Local-energy lower bounds in the triplet M = 0⁺ sector of charges −1, −1, +5/4 with masses 1, 1, 8 in a plane

Particles 1, 2 and 3 have charges −1, −1, +5/4 and masses 1, 1, 8, and move in a continuous plane, with 1/r potentials. The first two are identical, with spin ½. With ħ = 1,
H = p₁²/2 + p₂²/2 + p₃²/16 − 1.25/r₁ − 1.25/r₂ + 1/r₁₂,
where r₁ and r₂ are measured from particle 3 and p₃ = −p₁ − p₂.
The triplet M = 0⁺ sector has angular momentum 0, even parity under reflection and antisymmetry in the positions of 1 and 2. Its continuum starts at E∞ = −25/9, the 1s energy of the pair (1, 3), whose reduced mass is 8/9. Bound the bottom E₁ of its spectrum from below without knowing any higher level, with gaps relative to the binding energy B = E∞ − E₁.

Bounds and the final range are rounded outwards (lower ends down, upper ends up). Gaps come from the printed numbers.

Barta's inequality. Exchange symmetry forces a node on r₁ = r₂. Take φ = N exp(−S) with N = (r₂² − r₁²), which needn't be normalizable. Writing ψ = φf gives ⟨H⟩ = ∫ |φ|² Σᵢ|∇ᵢf|²/(2mᵢ) + ⟨Hφ/φ⟩, so E₁ is at least the infimum of the local energy Hφ/φ = V + Σᵢ(ΔᵢS − |∇ᵢS|² + 2∇ᵢS·∇ᵢN/N)/(2mᵢ), as the kinetic energy annihilates N. The poles of the potential V cancel if S's slope in each distance is exactly that pair's reduced mass times its attraction, divided by ½ (in a plane) plus the order of N's zero where that pair meets, here (8/9) × 1.25/0.5 and −0.5 × 1/1.5. That gives S₀ = (20/9)r₁ + (20/9)r₂ − (1/3)r₁₂ and, with θᵢ the angle at particle i,
Hφ/φ = −17/3 + (20/27) cos θ₁ + (20/27) cos θ₂ − (50/81) cos θ₃ + (5 + (5/9) cos θ₃)/(r₁ + r₂),
whose last term is positive and vanishes far out. The rest is least on a straight line, since a stationary triangle would need all three cosines' coefficients to share a strict sign. With particle 1, 2 or 3 in the middle it is −509/81, −509/81 or −289/81, so E₁ ≥ −509/81. Dropping the repulsion and p₃² gives −125/36, which is better. From above, 142 Hylleraas terms give E₁ ≤ −2.80085, which sets the scale B ≈ 0.02307.

Cubic corrections. Take S = S₀ + P/(ℓ² + r₁² + r₂²) with ℓ = 3, where the cubic P leaves those slopes unchanged wherever two particles meet. Hφ/φ is concave in P, so the best P solves a convex problem. Its terms were dropped one at a time, always the one least missed on a sample of triangles. The table admits them in the reverse order, and gives the best bound so far:
term added | E₁ ≥ | gap/B
(r₁³ + r₂³) | −5.15 | 100
(r₁ + r₂)(r₁r₂ − r₁₂²) | −3.91 | 48
r₁₂³ | −3.505 | 31
r₁₂² | −3.481 | 29
(r₁² + r₂²) | −3.479 | 29
[r₁r₂(r₁ + r₂ − r₁₂) + r₁₂(r₁² + r₂²)/2] | −3.468 | 29
With all the terms, ℓ = 0.2 gives −3.89, ℓ = 0.5 gives −3.793, ℓ = 1 gives −3.665 and ℓ = 6 gives −3.482.

Certificates. Clearing denominators turns Hφ/φ − E into a polynomial of degree 12, and its Bernstein coefficients are checked to be nonnegative on boxes of size and shape that cover all triangles, however large. With P's coefficients rounded, which can cost a little,
P = −1.4(r₁³ + r₂³) proves E₁ ≥ −5.15;
P = −1.3(r₁³ + r₂³) − 0.16(r₁ + r₂)(r₁r₂ − r₁₂²) proves E₁ ≥ −3.94;
P = −1.51(r₁³ + r₂³) − 0.213r₁₂³ − 0.415(r₁ + r₂)(r₁r₂ − r₁₂²) proves E₁ ≥ −3.508. On a few triangles, the local energy of S₀ compares as follows with that for the last P, whose three parts use the unrounded slopes:
r₁, r₂, r₁₂ | Hφ/φ for S₀ | S's three slopes | V | terms linear in S | quadratic term | Hφ/φ
1, 2, 2 | −3.27 | 1.91, 1.16, −0.160 | −1.375 | 0.950 | −2.666 | −3.091
1, 2, 3 | −2.09 | 2.04, 1.26, −0.211 | −1.54 | 0.90 | −2.26 | −2.90
1, 5, 4 | −5.36 | 2.16, 0.487, −0.0563 | −1.2500 | 1.2209 | −2.9754 | −3.0045
2, 3, 4 | −3.38 | 1.68, 0.936, −0.0435 | −0.79 | −0.14 | −1.95 | −2.88
2, 10, 10 | −4.51 | 2.33, 0.513, −0.0174 | −0.650 | 0.675 | −3.214 | −3.189
4, 5, 1 | −5.67 | 1.38, 0.927, −0.197 | 0.44 | −0.52 | −1.85 | −1.93

What holds the cubic bound down at ℓ = 3. The dual optimum (uncertified) is a distribution over the triangles where Hφ/φ is least, here with r₁ ≤ r₂. Each row merges nearby triangles and shows the heaviest:
weight | r₁, r₂, r₁₂
50% | infinitely large, as ≈ 0 : 1.00 : 1.00 (flat)
43% | 8.5, 29.5, 38.0 (flat)
7% | 0.30, 2.23, 1.93 (flat)
< 1% | all others

Higher degrees. Take S = S₀ + P/(ℓ² + r₁² + r₂²)ⁿ, with P of degree 2n + 1 and ℓ from a coarse scan:
n | coefficients | ℓ | E₁ ≥ | gap/B | seconds
1 | 6 | 3 | −3.468 | 29 | 0.4
2 | 23 | 6 | −2.8392 | 1.7 | 2
3 | 55 | 6 | −2.80788 | 0.30 | 20
4 | 106 | 6 | −2.80321 | 0.10 | 50
So −2.80321 ≤ E₁ ≤ −2.80085. The binding energy lies between 0.02307 and 0.02544.